Vibrational levels v = 0 to 5 of ³⁹K¹²⁸Te

The ²Π state of ³⁹K¹²⁸Te, not rotating and with electron spin ignored, is modelled in cm⁻¹ on the whole line by

H = −0.5532 d²/dx² + V, V = 12640y² + 900y⁴ + 800y⁵ + 600y⁶, y = 1 − e⁻ˣ < 1.

Here x = 0.99(r − 3.215) for a bond length r in Å, and the reduced mass 29.866 u gives the kinetic coefficient K = 0.5532. V was fitted to CCSD(T)/def2-TZVPP energies from 2.90 to 3.64 Å (rms error 0.1 cm⁻¹ about its unrounded minimum) and made to keep a single well outside that range; the rounded numbers define H.

Enclose the eigenvalues E₀ < … < E₅. Could a single Morse curve have these 6 levels? All claims are about this model, not about experiment.

Bounds, including derived ones and any figure marked "at least", are rounded outwards (lower ones down, upper ones up). Unless stated otherwise, widths and differences come from the printed numbers.

A lower bound on E₅ from a trial function needs one on E₆ first. The Morse curve M = 12700y² − 2 lies under V, since V − M ≈ 2 − 60y² + 900y⁴ + 800y⁵ + 600y⁶ is never negative for y ≤ 1 (Sturm's theorem). Its levels, 167.6382(v + ½) − 0.5532(v + ½)² − 2, are lower bounds by the min–max principle: E₀ ≥ 81.6, E₁ ≥ 248.2, E₂ ≥ 413.6, E₃ ≥ 577.9, E₄ ≥ 741.1, E₅ ≥ 903.2 and E₆ ≥ 1064.2.

As trial functions take φ_v = exp(−(151.06 − v)x − 151.55e⁻ˣ) L_v^(302.12 − 2v)(303.1e⁻ˣ), with L a Laguerre polynomial. They are the eigenfunctions of a Morse curve close to 12706(y + 6.6×10⁻⁵)², and their mean energies ε and variances σ² are rational. Kato's inequalities, ε − σ²/(β − ε) ≤ E_v ≤ ε + σ²/(ε − α) for E_(v−1) ≤ α < ε < β ≤ E_(v+1), pass each level's best bound so far to its neighbour. Going down, the first step is 905.031743 − 0.56401/(1064.2 − 905.031743) for E₅. Going up from E₀ ≤ 83.51241, the first step is 249.768652 + 0.1215/166.256242 for E₁.

v | ε | σ² | lower | upper
0 | 83.512406 | 0.06045 | 83.51204 | 83.51241
1 | 249.768652 | 0.1215 | 249.76791 | 249.76939
2 | 415.043746 | 0.18752 | 415.04260 | 415.04489
3 | 579.342710 | 0.21462 | 579.34139 | 579.34402
4 | 742.670447 | 0.27337 | 742.66876 | 742.67213
5 | 905.031743 | 0.56401 | 905.02819 | 905.03522

Lehmann's method uses all functions at once: if (H − λ)(H − 1064.2) is negative on a j-dimensional space, at least j levels lie between λ and 1064.2, and as at most 6 lie below that, E_(6−j) > λ. Take exp(−(146.06 + k)x − 151.55e⁻ˣ) for k = 0, …, N − 1, which span φ₀ to φ₅ at N = 6. With Ritz values from above, the widths, in parts per million of the fundamental (166.3 cm⁻¹), are as follows. The first row is the table above, and the others are taken before rounding. Only the first row's time includes optimizing the exponents.

functions | E₀ | E₁ | E₂ | E₃ | E₄ | E₅ | time
one each | 2.2 | 8.9 | 14 | 16 | 20 | 42 | 700 ms
N = 6 | <0.001 | 0.012 | 0.18 | 1.3 | 3.8 | 19 | 8 ms
N = 10 | <0.001 | <0.001 | <0.001 | <0.001 | <0.001 | 1.3 | 10 ms
N = 14 | <0.001 | <0.001 | <0.001 | <0.001 | <0.001 | <0.001 | 20 ms

For v = 3, ε is provably below E_v (by 6.0×10⁻⁵), so the mean alone would have been a false upper bound. The best of these enclosures for ³⁹K¹²⁸Te, rounded outwards, are:

v | E_v | E_v − 2E_(v−1) + E_(v−2)
0 | [83.51219, 83.51220] | –
1 | [249.76835, 249.76836] | –
2 | [415.04364, 415.04365] | [−0.98089, −0.98085]
3 | [579.34277, 579.34278] | [−0.97618, −0.97614]
4 | [742.67028, 742.67029] | [−0.97164, −0.97160]
5 | [905.03050, 905.03051] | [−0.96731, −0.96727]

A Morse spectrum has equal second differences, so these levels are not one. Extrapolating it from the lowest three gives 10E₂ − 15E₁ + 6E₀ for v = 5. That lies in [904.98414, 904.98445], and is too low by at least 0.046 cm⁻¹.

Gaps and ratios use the printed bounds unless stated. Intermediate decimals and uncertified values are each rounded from full precision.